Raising a 2-RDM bound without knowing the answer: one C=O bond and three lone pairs of formaldehyde beside hydrogen cyanide, 4.60 Å apart

Formaldehyde beside hydrogen cyanide, stacked in parallel 4.60 Å apart (atoms 1 to 4 are the first one's). Its heavy atoms lie in the xy plane. Bond lengths in Å: C1–O 1.19. We keep 10 electrons in 7 atom-centred combinations of RHF/6-31G orbitals, and freeze the other 20. They are 1 = sp(C1→O), 2 = sp(O→C1), 3 = sp(O), 4 = sp(N), 5 = py(C1), 6 = py(O), 7 = pz(O).

H = Σ h_pq E_pq + ½ Σ (pq|rs)(E_pq E_rs − δ_qr E_ps), where E_pq = a_p†a_q + b_p†b_q, and a and b annihilate up and down electrons. Our bounds are for this finite model, defined by these rounded integrals, with h_pq = h_qp, (pq|rs) = (qp|rs) = (rs|pq) and all others zero. All energies are in millihartree.
h11 = −4021, h22 = −6057, h33 = −5488, h44 = −2266, h55 = −3387, h66 = −5352, h77 = −5217, h12 = −771, h13 = −161, h15 = −12, h16 = −5, h23 = −283, h26 = −6, h35 = 2, h36 = −12, h56 = −77
(11|11) = 771, (11|22) = 605, (11|33) = 408, (11|44) = 113, (11|55) = 614, (11|66) = 466, (11|77) = 466, (22|22) = 1139, (22|33) = 710, (22|44) = 110, (22|55) = 441, (22|66) = 829, (22|77) = 799, (33|33) = 885, (33|44) = 106, (33|55) = 322, (33|66) = 754, (33|77) = 720, (44|44) = 769, (44|55) = 116, (44|66) = 109, (44|77) = 108, (55|55) = 630, (55|66) = 369, (55|77) = 364, (66|66) = 825, (66|77) = 711, (77|77) = 759
(12|12) = 19, (13|13) = 25, (15|15) = 73, (16|16) = 7, (17|17) = 13, (23|23) = 28, (25|25) = 2, (26|26) = 95, (27|27) = 91, (35|35) = 4, (36|36) = 116, (37|37) = 107, (56|56) = 5, (57|57) = 2, (67|67) = 39
(11|12) = 48, (11|13) = −79, (11|23) = 18, (11|45) = −1, (11|56) = −1, (22|12) = 23, (22|13) = −11, (22|23) = 43, (22|56) = −12, (33|12) = −16, (33|13) = 58, (33|23) = −25, (33|56) = −23, (44|13) = −1, (44|15) = 6, (44|16) = 3, (44|23) = 1, (44|26) = 3, (44|35) = −1, (44|36) = 6, (55|12) = 19, (55|13) = −60, (55|23) = 16, (55|45) = −1, (55|56) = −7, (66|12) = 1, (66|13) = 23, (66|23) = 32, (66|56) = −18, (77|12) = 4, (77|13) = 19, (77|23) = 31, (77|56) = −14
(12|13) = −11, (12|23) = 4, (12|56) = 6, (13|23) = −11, (13|56) = −2, (15|16) = 12, (15|25) = 4, (15|26) = 23, (15|35) = −13, (15|36) = 15, (16|25) = 3, (16|26) = 8, (16|35) = −2, (16|36) = 14, (17|27) = 12, (17|37) = 15, (23|56) = 1, (25|26) = 3, (25|35) = −1, (25|36) = 1, (26|35) = −7, (26|36) = 61, (27|37) = 57, (35|36) = −11

We want a good lower bound on the energy E of the lowest singlet, and will compare with a trial state only at the end. The variational 2-RDM (two-electron reduced density matrix) lower bound, or bootstrap, is a semidefinite program. Its unknowns are the one- and two-body moments (expectation values), and it minimizes ⟨H⟩ under conditions that the true state meets. The moments that it finds, the minimizer, need not be those of any state. They can be taken real, and averaged over spin rotations and the changes of orbitals' signs that leave H unchanged. We start with the sum rules ⟨N⟩ = 10, ⟨E_pq N⟩ = 10⟨E_pq⟩ and ⟨S²⟩ = 0, and with ⟨O†O⟩ ≥ 0 for every O that removes two electrons (the P condition), adds two (Q) or moves one (G). At each step we try further conditions, going on to larger ones, up to a limit, if none gains much. We shortlist them by their results, and from that list keep the cheapest that gains at least nine tenths as much as the best.

For orbital 1, say, n1 = E11, m1 = 2 − n1, q1 = n1 − 1, S1 is its spin, and s1 projects on single occupation. Numbers are computed in floating point unless they are called proved. Proved bounds are rounded outwards. Unproved energies and gains can be off by 1 in their last digit, as we round them so that they add up. Working uses the printed numbers, an expectation value given without working uses the unrounded moments, and a 0 may be a small number rounded.

Step 1. P, Q and G give −27574.676. We show a few of the moments, rounded, in units of 10⁻⁵.
moment | meaning | minimizer
q2 | excess electrons in sp(O→C1) | 22449
q1 | excess electrons in sp(C1→O) | −22101
q6 | excess electrons in py(O) | 20105
q1q2 | excess electrons in sp(C1→O) times excess electrons in sp(O→C1) | −47200
q5q6 | excess electrons in py(C1) times excess electrons in py(O) | −34536
q1q5 | excess electrons in sp(C1→O) times excess electrons in py(C1) | −1766
S5·S6 | spin correlation of py(C1) and py(O) | −48806
S1·S2 | spin correlation of sp(C1→O) and sp(O→C1) | −39289
S1·S6 | spin correlation of sp(C1→O) and py(O) | −2206
E12E65 | electrons from sp(O→C1) to sp(C1→O) and from py(C1) to py(O) | 97089
E21 | an electron from sp(C1→O) to sp(O→C1) | 95704
E65 | an electron from py(C1) to py(O) | 89309

Erdahl's T1 condition is ⟨O†O + OO†⟩ ≥ 0 for any sum O of products of three annihilators. The three-body terms cancel. T2 is like T1, but for products of a creator followed by two annihilators. The negative eigenvalues of the whole T1 matrix, over spin orbitals, add up to −1246 in those units, with most weight on products of the orbitals 255 (16%), 166 (10%), 112 (8%) and 556 (7%). Those of T2 add up to −11028, led by 5†16 (6%), 6†25 (6%), 6†56 (3%) and 5†56 (3%).

To find the numbered tests, we scan thousands of simple inequalities at the minimizer, and pick a few that it breaks, favouring short ones with a large estimated gain.

(1) X = q1 + q2, the electrons in sp(C1→O) and sp(O→C1) less 2, takes integer values, so X² ≥ X.
⟨X⟩ = ⟨q1 + q2⟩ = −22101 + 22449 = 348
⟨X²⟩ = ⟨2 − s1 − s2 + 2 q1q2⟩ = 200000 − 52653 − 52639 + 2(−47200) = 308
⟨½X(X − 1)⟩ = ½(308) − ½(348) = −20, which is impossible.

(2) The spin of sp(O→C1) can couple to pz(O) only while that holds one electron, and S2·S7 is −¾ in a singlet and ¼ in a triplet. So S2·S7 ≤ ¼ s7.
⟨¼ s7 − S2·S7⟩ = ¼(7) − 11 = −9.25, which is impossible.

Three sets in braces give the orbitals for each of O's three factors. Doublet or quartet limits O to that spin. We can ask that a few orbitals have a positive reduced density matrix, with only the electron numbers and spins that the other orbitals can complete. Its higher moments are new unknowns, shared with any other condition on those orbitals. The Brillouin conditions are ⟨[H, E_pq]⟩ = 0, which holds in any eigenstate.
A condition's cost is its number of Lagrange multipliers: one for an equation or inequality, and r(r + 1)/2 for each spin block with r rows, which makes 3724 for P, Q and G. Its least eigenvalue is that of its matrix at the current minimizer, in the moments' units, with a row for each distinct product of operators. Its gain is the rise in the bound when we add it and solve again. A density matrix has a row for each allowed state. Higher moments are chosen to make the least eigenvalue as large as possible, even where kept conditions share them.
To search for good orbitals for a type of condition, we estimate the gains of many choices, solve with up to three of the most promising, and list the best. Other candidates may just take the orbitals of a numbered test. In all we solve with 15 conditions, and list 9.
condition | cost | least eigenvalue | gain
(2) alone | 1 | – | 0.031
(1) alone | 1 | – | 0.011
Brillouin conditions | 21 | – | 0.000
(1) for every choice of orbitals | 21 | – | 0.011
(2) for every choice of orbitals | 42 | – | 0.034
density matrix of {1,2,5} | 91 | −7.1 | 0.336
doublet T1 on {1,2}{1,5}{2,5,6} | 120 | −53 | 0.060
quartet T2 on {1,2,3,5,6}†{1,5}{2,5} | 120 | −65 | 0.165
T1 on {2,6}{3,5,6}{1,3,5,6} | 396 | −148 | 0.263
Nothing comes from the Brillouin conditions, since P, Q and G are the same in any orbitals, so that no rotation of the minimizer can lower its energy. We keep the density matrix of {1,2,5}, and the bound rises to −27574.340.

Step 2. From here on we mostly pick moments that have changed a lot, or that a test below depends on.
moment | meaning | last minimizer | minimizer
m7 | holes in pz(O) | 128 | 103
S1·S5 | spin correlation of sp(C1→O) and py(C1) | 2064 | 1828
S1·S6 | spin correlation of sp(C1→O) and py(O) | −2206 | −1959
S2·S7 | spin correlation of sp(O→C1) and pz(O) | 11 | 8
E65 | an electron from py(C1) to py(O) | 89309 | 89391

The negative eigenvalues of T1 add up to −978, led by 255 (19%), 166 (12%), 556 (8%) and 156 (7%). Those of T2 add up to −8738, led by 5†16 (7%), 6†25 (6%), 6†56 (3%) and 5†56 (3%).

(3) W = S5·S7 − S2·S7 vanishes unless pz(O) has an unpaired electron. If only orbital 5 has one too, W ≥ −¾, and if only 2 has, W ≥ −¼. If both have, W is 0 in the quartet and ±½√3 in the doublets. So, rounding down, W ≥ −⅞ s7.
⟨⅞ s7 + S5·S7 − S2·S7⟩ = ⅞(3) + (−17) − 8 ≈ −22.4, which is impossible.

We solve with 10 conditions, and list 7.
condition | cost | least eigenvalue | gain
(3) alone | 1 | – | 0.014
Brillouin conditions | 21 | – | 0.001
density matrix of {1,2,3} | 91 | −3.7 | 0.339
density matrices of {1,2,3}, {1,5,7} and {2,5,7} | 273 | −3.7 | 0.349
T1 on {1,5}{1,2,3,5}{2,3,5,6} | 510 | −115 | 0.275
doublet T1 on {1,3,5}{2,5,6}{1,2,3,5} | 561 | −116 | 0.335
quartet T2 on {1,2,3,6}†{1,3,5,6}{2,3,5,6} | 820 | −85 | 0.920
We keep quartet T2 on {1,2,3,6}†{1,3,5,6}{2,3,5,6}, and the bound rises to −27573.420.

Step 3. The unit is now 10⁻⁴.
moment | meaning | last minimizer | minimizer
s5 | py(C1) singly occupied | 6518 | 6471
S1·S2 | spin correlation of sp(C1→O) and sp(O→C1) | −3923 | −3896
S5·S6 | spin correlation of py(C1) and py(O) | −4871 | −4839
E13 | an electron from sp(O) to sp(C1→O) | 62 | 68
E65 | an electron from py(C1) to py(O) | 8939 | 8963

The negative eigenvalues of T1 add up to −18, led by 122 (13%), 112 (12%), 255 (12%) and 166 (9%). Those of T2 add up to −200, led by 6†56 (5%), 6†25 (4%), 5†16 (4%) and 5†56 (4%).

T2′ extends T2 by letting each of its two squares add its own single annihilators, on any of the same orbitals, to O. Braces limit O to some orbitals.
We solve with 15 conditions, and list 10.
condition | cost | least eigenvalue | gain
density matrices of {1,2,3}, {1,5,7} and {2,5,7} | 273 | −0.10 | 0.071
density matrices of {1,2,7}, {1,3,7}, {2,3,7} and {5,6,7} | 364 | −0.10 | 0.021
density matrix of {1,3,5,6} | 507 | −0.48 | 0.467
doublet T1 on {1,2,3,5,6} | 820 | −1.9 | 0.046
quartet T2 on {1,3,5,6}†{1,3,5,6}{2,3,5,6} | 820 | −1.8 | 0.120
T1 on {1,2,3,5,6} | 875 | −1.9 | 0.046
density matrices of {1,3,5,6} and {2,3,5,6} | 1014 | −0.50 | 0.568
quartet T2 on {1,2,3,5,6} | 1275 | −3.0 | 0.211
T2′ on {1,2,5,6}†{2,5,6}{1,2,5,6} | 2646 | −0.39 | 0.011
T1 on {1,2,3,5,6,7} | 2695 | −3.1 | 0.166
We keep the density matrices of {1,3,5,6} and {2,3,5,6}, and the bound rises to −27572.852.

Step 4.
moment | meaning | last minimizer | minimizer
s5 | py(C1) singly occupied | 6471 | 6447
s6 | py(O) singly occupied | 6471 | 6447
S5·S6 | spin correlation of py(C1) and py(O) | −4839 | −4821
E21 | an electron from sp(C1→O) to sp(O→C1) | 9571 | 9577
E65 | an electron from py(C1) to py(O) | 8963 | 8971

The negative eigenvalues of T1 add up to −2, led by 112 (62%), 122 (27%), 166 (1%) and 123 (1%). Those of T2 add up to −67, led by 7†12 (5%), 1†12 (5%), 2†12 (5%) and 7†17 (4%).

We solve with 9 conditions, and list 7.
condition | cost | least eigenvalue | gain
density matrices of {1,2,7}, {1,3,7}, {2,3,7} and {2,4,7} | 364 | −0.20 | 0.056
density matrix of {1,2,3,5} | 507 | −0.07 | 0.256
density matrix of {1,3,5,6} | 507 | 0 | 0.000
quartet T2 on {2,3,5,6,7}†{1,3,5,6,7}{2,3,5,6,7} | 2850 | −1.1 | 0.045
all of T1 | 6958 | −1.0 | 0.053
T2′ on {1,2,3,5,7}†{1,2,7}{1,2,3,5,7} | 7705 | −2.1 | 0.047
T2 on {1,2,3,5,6,7}†{1,2,5,7}{1,2,3,5,6,7} | 22098 | −2.7 | 0.224
The last addition has cut the gain of the density matrix of {1,3,5,6} from 0.467 to 0.000. We keep the density matrix of {1,2,3,5}, and the bound rises to −27572.596.

Step 5.
moment | meaning | last minimizer | minimizer
q1q5 | excess electrons in sp(C1→O) times excess electrons in py(C1) | −186 | −178
q1q6 | excess electrons in sp(C1→O) times excess electrons in py(O) | 172 | 164
S1·S2 | spin correlation of sp(C1→O) and sp(O→C1) | −3895 | −3889
E21 | an electron from sp(C1→O) to sp(O→C1) | 9577 | 9580
E65 | an electron from py(C1) to py(O) | 8971 | 8973

The negative eigenvalues of T1 add up to −2, led by 112 (55%), 122 (35%), 124 (2%) and 114 (2%). Those of T2 add up to −23, led by 1†12 (9%), 2†12 (8%), 7†12 (5%) and 7†17 (4%).

The stability condition is ⟨[O†, [H, O]]⟩ ≥ 0 for every combination O of the E_pq, which keeps N and S and so can't lower the energy.
We solve with 6 conditions, and list 5.
condition | cost | least eigenvalue | gain
density matrices of {1,2,7}, {2,3,7}, {2,5,7} and {5,6,7} | 364 | −0.14 | 0.060
density matrix of {1,2,6,7} | 507 | −0.08 | 0.085
stability condition | 1225 | – | 0.000
all of T1 | 6958 | −0.88 | 0.060
T2 on {1,2,3,5,6,7}†{1,2,5,7}{1,2,3,5,6,7} | 22098 | −1.5 | 0.062
We keep the density matrix of {1,2,6,7}, and the bound rises to −27572.511.

We stop here, as the conditions' gains have become small next to their total so far.

How much is still missing? The bound has risen by 2.165, while the sum of T2's negative eigenvalues, in units of 10⁻⁴, has gone from −1103 to −4. But that sum can't see what T2 itself misses, so a small one doesn't mean a small gap. To know, we need an upper bound.
A configuration lists the number of electrons in each orbital. The upper bound comes from a trial state, here the lowest singlet eigenvector, at −27572.492. Its main configurations, with their weights rounded down, are 1122112 33.3%, 0222112 24.0%, 1122022 15.3%, 0222022 7.0%, 2022112 6.9%, 2022022 5.2%. So the gap was 2.184 and is now 0.019, with 99% of it closed.

These five additions cost 2939. Leaving out each addition in turn would lose 0.000, 0.040, 0.618, 0.238 and 0.085. So the density matrix of {1,2,5} could now be dropped. For comparison, P, Q and G would leave 1.103 with all of T1 at a cost of 6958, or 0.028 with all of T2′ at a cost of 74781.

For the conditions that we kept, the Lagrange multipliers write H as a constant plus terms with nonnegative expectation values (a sum-of-squares certificate, too long to print). Rounding them and the trial state, checking in exact arithmetic and rounding the result outwards proves −27572.512 ≤ E ≤ −27572.492.
Evaluating the certificate in the trial state shows where the remaining gap is, rounded so as to add up: 0.010 in P, 0.002 in Q, 0.002 in G, 0.001 in quartet T2 on {1,2,3,6}†{1,3,5,6}{2,3,5,6}, 0.001 in the density matrices of {1,3,5,6} and {2,3,5,6}, 0.002 in the density matrix of {1,2,3,5} and 0.001 in the density matrix of {1,2,6,7}. The other condition has under 0.001.